Ten spin-polarized electrons on Haldane's sphere at 2l = 20 with V₁ and V₃ repulsion

N = 10 spin-polarized electrons share the 21 orbitals of one Landau level on a sphere, a finite shell with l = 10. That is one flux quantum below the value 2l = (5/2) N − 4 of Jain's ν = 2/5 state. With n_m the number of pairs of angular momentum 2l − m (m odd), and Haldane's pseudopotentials V_m as coefficients,
H = n₁ + 0.75 n₃.
Bound the ground-state energy E.

Bounds are rounded outwards (lower ones down, upper ones up), and the certificate's constant down. Gaps come from the printed numbers, and the shares of the excess are rounded to sum to 100%.

The 10 numbers n_m ≥ 0 sum to 45. Spread evenly over the pair states they give 13.98, the mean energy of all 352,716 states. The occupations 001111100000001111100 of the L_z orbitals give E ≤ 11.10. An unrestricted determinant (0.2 s) gives E ≤ 10.93. The best vector in 9,686 occupation states (0.9 s) gives E ≤ 9.81. Gaps to the best upper bound are given as shares of the 4.17 gained below that mean.

Minimizing ⟨H⟩ over mean n_m, under conditions that every state obeys, bounds E from below. The rank-k density multipole has the square G_k = 10 + 2 Σ R_k(m) n_m ≥ 0, where the 6j symbol in R_k(m) = 21(−1)^m{10 10 20−m; 10 10 k} makes it a polynomial in x = (20 − m)(21 − m)/220 − 1: R₁ = x, R₂ = (660 x² + 3 x − 220)/437.
The G_k with k ≤ 1 leave the bound at the trivial 0.
With G₁ and G₂ alone, the minimum 2.88 has n₁ ≈ 2.89, n₅ ≈ 32.01 and n₁₉ ≈ 10.10, where R₂ ≈ 0.300, −0.490, 0.973 and G₁ = G₂ = 0. Dually, with rounded multipliers, every V_m ≥ 0.2224 + 0.8190 R₁ + 0.6056 R₂, and Σ R_k n_m ≥ −5, so E ≥ 45·0.2224 − 5·1.4246 ≥ 2.88.
With G₁, …, G₃ alone, the minimum 5.17 has n₁ ≈ 5.18, n₅ ≈ 25.69, n₁₃ ≈ 9.37 and n₁₅ ≈ 4.76, where R₃ ≈ −0.113, −0.148, 0.092, −0.308 and G₁ = G₂ = G₃ = 0. Dually, again with rounded multipliers, every V_m ≥ 0.2991 + 0.7291 R₁ + 0.6661 R₂ + 0.2616 R₃, so E ≥ 45·0.2991 − 5·1.6568 ≥ 5.17.
With G₁, …, G₆ alone, the minimum 5.36 has n₁ ≈ 5.37, n₅ ≈ 24.68, n₁₁ ≈ 5.69, n₁₃ ≈ 5.65 and n₁₉ ≈ 3.61, where R₆ ≈ −0.419, −0.226, 0.232, −0.249, 0.809 and G₁ = G₂ = G₃ = G₆ = 0.
With G₁, …, G₈ alone, the minimum 5.87 has n₁ ≈ 5.88, n₅ ≈ 20.44, n₇ ≈ 3.09, n₉ ≈ 7.53, n₁₅ ≈ 0.502 and n₁₇ ≈ 7.57, where R₇ ≈ −0.301, −0.274, 0.266, 0.085, 0.420, 0.092 and G₁ = G₂ = G₃ = G₆ = G₇ = 0.
Each row gives the bound, and the multipole that its minimum violates most, both from unrounded n_m.
conditions | E ≥ | gap | worst multipole | time
G_k, k ≤ 1 | 0.00 | 235% | G₂ = −32 | <1 ms
G_k, k ≤ 2 | 2.88 | 166% | G₇ = −24 | <1 ms
G_k, k ≤ 3 | 5.17 | 111% | G₆ = −14 | <1 ms
G_k, k ≤ 4 | 5.17 | 111% | G₆ = −14 | <1 ms
G_k, k ≤ 5 | 5.17 | 111% | G₆ = −14 | 1 ms
G_k, k ≤ 6 | 5.36 | 107% | G₇ = −16 | 1 ms
G_k, k ≤ 8 | 5.87 | 94% | G₁₂ = −9.9 | 2 ms
G_k, k ≤ 10 | 5.87 | 94% | G₁₂ = −9.9 | 3 ms
G_k, k ≤ 12 | 6.15 | 88% | all ≥ 0 | 3 ms

A rounded certificate for the full linear program subtracts
0.4742 G₁ + 0.3167 G₂ + 0.0472 G₃ + 0.0397 G₅ + 0.1777 G₆ + 0.1638 G₇ + 0.0378 G₁₂
from H, leaving the constant −12.5710 and pair energies ≥ 0.4160. So E ≥ 45·0.4160 − 12.5710 ≥ 6.14. The best trial state's excess of 3.67 over that sits, by unrounded values, in G₆ (20%), G₇ (19%), G₂ (16%), n₁₃ (12%), n₁₁ (11%) and G₃ (10%), with the other 12% in smaller terms. The unrounded certificate, which isn't printed, proves the stronger 6.15.

For cubic O, O†O + OO† has no three-body part, so it constrains the n_m too. Its positivity for O = a†a†a† (T1: 25 blocks up to 4×4, 50 ms) gives 8.33 (gap 35%). Adding O = a†a†a (T2: 29 blocks up to 10×10, 0.1 s) gives 8.90 (gap 22%). In all, 8.90 ≤ E ≤ 9.81, with the lower bound from the run with T2, whose own certificate isn't printed.

The mean n_m at each optimum, and the structure factor from all the unrounded n_m (uncertified):
m | x | spread evenly | linear program | + T1, T2 | best trial
1 | 0.73 | 8.36 | 5.98 | 5.96 | 6.37
3 | 0.39 | 7.50 | 0.24 | 3.93 | 4.58
5 | 0.09 | 6.64 | 18.20 | 12.86 | 10.30
7 | −0.17 | 5.79 | 7.10 | 5.82 | 6.38
9 | −0.40 | 4.93 | 5.15 | 5.36 | 5.69
11 | −0.59 | 4.07 | 0 | 3.09 | 4.03
13 | −0.75 | 3.21 | 0 | 1.73 | 2.66
15 | −0.86 | 2.36 | 2.31 | 2.75 | 2.37
17 | −0.95 | 1.50 | 3.52 | 2.58 | 1.86
19 | −0.99 | 0.64 | 2.51 | 0.93 | 0.76
G_k/10 for k = 1, …, 12, linear program: 0, 0, 0, 2.90, 0, 0, 0, 0.95, 1.71, 1.49, 0.47, 0.
+ T1, T2: 0.01, 0.15, 0.45, 1.60, 0.59, 0.31, 0.36, 0.68, 1.34, 0.95, 0.52, 0.23.
Best trial: 0.01, 0.18, 0.76, 1.15, 0.58, 0.42, 0.44, 0.71, 1.04, 0.85, 0.58, 0.40.

With the same H and other fluxes:
2l | E ≥ | E ≤
18 | 10.93 | 11.71
19 | 9.88 | 10.74
20 | 8.90 | 9.81
21 | 8.00 | 8.92
The cusp E(19) + E(21) − 2E(20) lies between −1.74 and 1.86, which leaves its sign open.